Replacing the long-range repulsion in an acyclic C₁₁H₁₃ radical by a short-range lower bound

The molecule is C₁₁H₁₃, with the SMILES [CH2]C=CC(C=CC=C)=CC=C. Its 11 carbons, numbered in that order, have one π orbital each, and the 10 bonds are 1–2–…–8, 9–10–11 and 4–9. The Hamiltonian is H = −t Σ hᵢⱼ + U Σ nᵢ↑nᵢ↓ + Σ Vᵢⱼ(nᵢ − 1)(nⱼ − 1), where hᵢⱼ = Σσ (c†ᵢσ cⱼσ + h.c.) hops along a bond. Here t = 2.4 eV and U = 8 eV. The geometry is idealized as flat, with bonds of 1.4 Å and 120° angles; 1–2–3–4, 2–3–4–5, 9–4–5–6, 3–4–9–10, 4–5–6–7, 5–6–7–8 and 4–9–10–11 are trans. The last sum has each pair of atoms once. At r Å apart, Vᵢⱼ is the screened form U/(2√(1 + 0.6117r²)) rounded to 0.01 eV, which at the shortest distances gives 2.70 eV at 1.40 Å, 1.87 eV at 2.42 Å and 1.66 eV at 2.80 Å.

E₀ is the lowest energy of this finite Pariser–Parr–Pople model with 11 π electrons. How much of the repulsion can a short-range model keep, while staying below it as an operator?

Bounds are rounded outwards (lower ones down, upper ones up), and the uniform repulsion W is rounded down. Errors come from the printed numbers.

Up to one-body terms the repulsion is ½Σᵢⱼ Vᵢⱼnᵢnⱼ, with Vᵢᵢ = U. Some of its rows are:
atom 1: 8.00, 2.70, 1.87, 1.31, 1.02, 0.98, 0.78, 0.72, 1.16, 0.89, 0.78
atom 2: 2.70, 8.00, 2.70, 1.87, 1.31, 1.16, 0.89, 0.78, 1.66, 1.16, 0.98
atom 3: 1.87, 2.70, 8.00, 2.70, 1.87, 1.66, 1.16, 0.98, 1.87, 1.31, 1.02
atom 4: 1.31, 1.87, 2.70, 8.00, 2.70, 1.87, 1.31, 1.02, 2.70, 1.87, 1.31
atom 5: 1.02, 1.31, 1.87, 2.70, 8.00, 2.70, 1.87, 1.31, 1.87, 1.66, 1.16
atom 6: 0.98, 1.16, 1.66, 1.87, 2.70, 8.00, 2.70, 1.87, 1.31, 1.16, 0.89

Put xᵢ = nᵢ − 1, so that Σxᵢ = 0; all eigenvalues below are on such neutral vectors. If V − W is positive semidefinite on them, dropping ½x·(V − W)x can only lower the energy. This is Onsager's argument, and it leaves the repulsion W and a one-body potential. The simpler model's ground state, tried in the full H, also gives an upper bound. A uniform on-site W can be as large as V's least eigenvalue, 4.654 eV, whose charge pattern is (0.06, −0.24, 0.38, −0.61, 0.38, −0.25, 0.09, −0.03, 0.38, −0.23, 0.06). With W = 4.65 eV, the dropped term's mean in H's numerical ground state is spread over V's eigenvectors as follows.

eigenvalue v | ⟨x²⟩ along it | ½(v − 4.65)⟨x²⟩
4.654 | 0.5551 | 0.001
4.924 | 0.5077 | 0.070
4.985 | 0.4920 | 0.082
5.073 | 0.4576 | 0.097
5.393 | 0.4347 | 0.161
5.776 | 0.3096 | 0.174
6.248 | 0.2188 | 0.175
7.866 | 0.1521 | 0.245
9.429 | 0.0604 | 0.144
10.457 | 0.0438 | 0.127

A small semidefinite program then chooses, for each of three ranges, a W that is positive semidefinite on neutral vectors and makes that mean nearly least, and V − W ⪰ 0 is checked exactly after rounding. The table has each entry where some W isn't 0.

atom or pair | V | W on-site | W up to one bond | W up to two bonds
1 | 8.00 | 6.01 | 6.38 | 6.99
2 | 8.00 | 4.14 | 5.62 | 6.31
3 | 8.00 | 5.26 | 5.29 | 6.06
4 | 8.00 | 3.81 | 5.43 | 5.61
5 | 8.00 | 5.24 | 5.38 | 5.53
6 | 8.00 | 4.44 | 5.08 | 6.05
7 | 8.00 | 4.68 | 5.98 | 6.81
8 | 8.00 | 5.50 | 6.47 | 6.86
9 | 8.00 | 5.34 | 5.17 | 6.06
10 | 8.00 | 4.17 | 5.49 | 6.45
11 | 8.00 | 6.05 | 6.58 | 7.17
1–2 | 2.70 | 0 | 0.85 | 1.47
2–3 | 2.70 | 0 | 0.31 | 1.04
3–4 | 2.70 | 0 | 0.37 | 0.65
4–5 | 2.70 | 0 | 0.49 | 0.56
4–9 | 2.70 | 0 | 0.35 | 0.64
5–6 | 2.70 | 0 | 0.21 | 0.66
6–7 | 2.70 | 0 | 0.35 | 1.27
7–8 | 2.70 | 0 | 1.07 | 1.60
9–10 | 2.70 | 0 | 0.16 | 1.14
10–11 | 2.70 | 0 | 0.84 | 1.62
1–3 | 1.87 | 0 | 0 | 0.65
2–4 | 1.87 | 0 | 0 | 0.10
3–5 | 1.87 | 0 | 0 | 0.03
3–9 | 1.87 | 0 | 0 | 0.12
4–6 | 1.87 | 0 | 0 | 0.12
4–10 | 1.87 | 0 | 0 | 0.13
5–7 | 1.87 | 0 | 0 | 0.33
5–9 | 1.87 | 0 | 0 | 0.12
6–8 | 1.87 | 0 | 0 | 0.59
9–11 | 1.87 | 0 | 0 | 0.72

Each interacting model's energy is certified by Barta's inequality in Lieb's cone of spin-reflection-positive states, in about 1.3 s. The best determinant found gives −17.453 eV, which is 1.972 eV above the last row's upper bound. Errors are measured from that bound, as shares of this correlation energy.

W | largest eigenvalue of V − W | dropped term's mean in H's state | Σ⟨nᵢ↑nᵢ↓⟩ in the simpler model | E₀ ≥ | E₀ ≤ | lower bound's error
none (Hartree) | 10.46 | 8.790 | 2.69 | −31.209 | −16.312 | 598%
uniform on-site | 5.81 | 1.276 | 1.79 | −20.815 | −19.294 | 70%
on-site | 5.57 | 0.904 | 1.72 | −20.406 | −19.336 | 50%
up to one bond | 3.83 | 0.436 | 1.67 | −19.884 | −19.400 | 23%
up to two bonds | 1.68 | 0.257 | 1.65 | −19.688 | −19.419 | 13%
all of V | 0.00 | 0.000 | 1.62 | −19.426 | −19.425 | –

Cutting V off in the fluctuations x, while keeping the one-body potential, isn't safe. Taking U alone or U and the bonds' Vᵢⱼ as W leaves least eigenvalues of −3.35 and −3.65 eV in V − W, and gives energies of about −15.814 and −19.251 eV, both above E₀.